Handy–Bessis bounds for the potential 3/r⁶ − 2/r − 2r + r² (three dimensions, ℓ = 0)

A particle in three dimensions has H = ½p² + V(r), with V = 3/r⁶ − 2/r − 2r + r² and ħ = m = 1. Its angular momentum is ℓ = 0. Bound the lowest level of this sector, E₀.

Bounds, including derived ones, are rounded outwards (lower ones down, upper ones up). Widths and widening factors come from the printed numbers.

The reduced radial function u obeys −0.5u″ + Uu = Eu, with U = V, and vanishes at the origin faster than any power. The lowest state has no node, so μₜ = ∫rᵗu dr are the moments of a positive measure. For a test function h, (H − E)h = R with
  R = −0.5h″ + (r² − 2r − 2r⁻¹ + 3r⁻⁶ − E)h.
At E = E₀, ∫Ru dr = 0. Taking h = rᵗ for any integer t gives
  μₜ₊₂ − 2μₜ₊₁ − Eμₜ − 2μₜ₋₁ − 0.5t(t − 1)μₜ₋₂ + 3μₜ₋₆ = 0
With μ₀ = 1, in terms of E, μ₁, μ₋₁, μ₂, μ₋₂, μ₃, μ₋₃ and μ₋₄,
  μ₋₆ = (E + 2μ₁ + 2μ₋₁ − μ₂)/3
  μ₋₇ = (2 − μ₁ + Eμ₋₁ + 2μ₋₂ + μ₋₃)/3
  μ₋₅ = (2 + Eμ₁ + 2μ₂ − μ₃)/3
  μ₋₈ = (−1 + 2μ₋₁ + Eμ₋₂ + 2μ₋₃ + 3μ₋₄)/3

Their Hankel matrix must be positive, also when weighted by r. Where that fails, some h has R > 0, which the integral above forbids at E₀. At E = −0.8,
  h = r³ − 7r² + 16r − 12.1 + 3r⁻¹
  h″ = 6r − 14 + 6r⁻³
  R = r⁵ − 9r⁴ + 30.8r³ − 51.7r² + 51r − 40.68 + 26.6r⁻¹ − 6r⁻² − 21r⁻⁴ + 48r⁻⁵ − 36.3r⁻⁶ + 9r⁻⁷
R is positive for r > 0, with minimum 0.046 at r ≈ 1.55. As h > 0 too, the local energy E + R/h exceeds E, and E₀ > −0.8 (Barta).
At E = 0.1,
  h = r⁴ − 12r³ + 55r² − 118.3r + 121.1 − 58.6r⁻¹ + 11r⁻²
  h″ = 12r² − 72r + 110 − 117.2r⁻³ + 66r⁻⁴
  R = r⁶ − 14r⁵ + 78.9r⁴ − 229.1r³ + 370.2r² − 362.97r + 297.69 − 258.34r⁻¹ + 119.1r⁻² + 0.6r⁻³ + 132r⁻⁴ − 354.9r⁻⁵ + 363.3r⁻⁶ − 175.8r⁻⁷ + 33r⁻⁸
R is positive for r > 0, with minimum 0.028 at r ≈ 2.44. Here h changes sign at r ≈ 0.745 and 3.08. Kept only where h < 0, so that hR < 0, the test function is a trial state of energy below E, so E₀ < 0.1.
The table has the best bounds found as more moments are used, each with an exactly checked h. Diagonalization guides the search for E. The interval's width is relative to the first excitation energy in this sector, E₁ − E₀ ≈ 2.71.

moments | matrix size | E₀ | width | seconds
r⁻⁵ to r³ | 5 | ≥ −1.9 | — | 0.02
r⁻⁶ to r⁴ | 6 | ≥ −1.9 | — | 0.02
r⁻⁷ to r⁵ | 7 | ≥ −0.66 | — | 0.03
r⁻⁸ to r⁶ | 8 | [−0.66, −0.01] | 0.24 | 0.03
r⁻⁹ to r⁷ | 9 | [−0.35, −0.04] | 0.11 | 0.05
r⁻¹¹ to r⁹ | 11 | [−0.286, −0.256] | 0.011 | 0.09
r⁻¹³ to r¹¹ | 13 | [−0.2644, −0.2614] | 0.0011 | 0.1
r⁻¹⁵ to r¹³ | 15 | [−0.26270, −0.26237] | 1.2×10⁻⁴ | 0.2
r⁻¹⁷ to r¹⁵ | 17 | [−0.262656, −0.262623] | 1.2×10⁻⁵ | 0.3
r⁻²¹ to r¹⁹ | 21 | [−0.26263935, −0.26263899] | 1.3×10⁻⁷ | 0.6

With moments from r⁻¹¹ to r⁹: leaving out the matrix weighted by r widens the interval to [−0.300, −0.20], by a factor of 3.3.

E₀ is concave in the coefficient of r⁻¹ in V, with slope ⟨r⁻¹⟩. The same method gives E₀ ≥ −0.5693986 at −2.5 and E₀ ≥ 0.0404447 at −1.5. The chords to E₀ ≤ −0.26263899 at −2 put ⟨r⁻¹⟩ in [0.6061, 0.6136], and diagonalization gives 0.6098.

Let E* be the lowest level for ℓ = 1. With test functions h,
  R = −0.5h″ + (r² − 2r − 2r⁻¹ + r⁻² + 3r⁻⁶ − E)h
  μₜ₊₂ − 2μₜ₊₁ − Eμₜ − 2μₜ₋₁ − 0.5(t + 1)(t − 2)μₜ₋₂ + 3μₜ₋₆ = 0
  μ₋₆ = (E + 2μ₁ + 2μ₋₁ − μ₂ − μ₋₂)/3
  μ₋₇ = (2 − μ₁ + Eμ₋₁ + 2μ₋₂)/3
  μ₋₅ = (2 + Eμ₁ − μ₋₁ + 2μ₂ − μ₃)/3
At E = −0.4,
  h = r³ − 8r² + 20.5r − 17.44 + 5r⁻¹
  h″ = 6r − 16 + 10r⁻³
  R = r⁵ − 10r⁴ + 36.9r³ − 63.64r² + 62.08r − 57.976 + 57.38r⁻¹ − 27.44r⁻² + 3r⁻³ − 24r⁻⁴ + 61.5r⁻⁵ − 52.32r⁻⁶ + 15r⁻⁷
R is positive for r > 0, with minimum 0.035 at r ≈ 1.55. Also h > 0, so E* > −0.4.
At E = 0.6,
  h = r⁴ − 13r³ + 64r² − 147.3r + 161.8 − 84r⁻¹ + 17r⁻²
  h″ = 12r² − 78r + 128 − 168r⁻³ + 102r⁻⁴
  R = r⁶ − 15r⁵ + 89.4r⁴ − 269.5r³ + 439r² − 421.22r + 382.52 − 454.5r⁻¹ + 322.6r⁻² − 73r⁻³ + 158r⁻⁴ − 441.9r⁻⁵ + 485.4r⁻⁶ − 252r⁻⁷ + 51r⁻⁸
R is positive for r > 0, with minimum 0.034 at r ≈ 2.47. Here h changes sign at r ≈ 0.873 and 3.13, so E* < 0.6.
Moments from r⁻²¹ to r¹⁹ put E* in [0.12102908, 0.12102959], and E* − E₀ in [0.38366807, 0.38366894].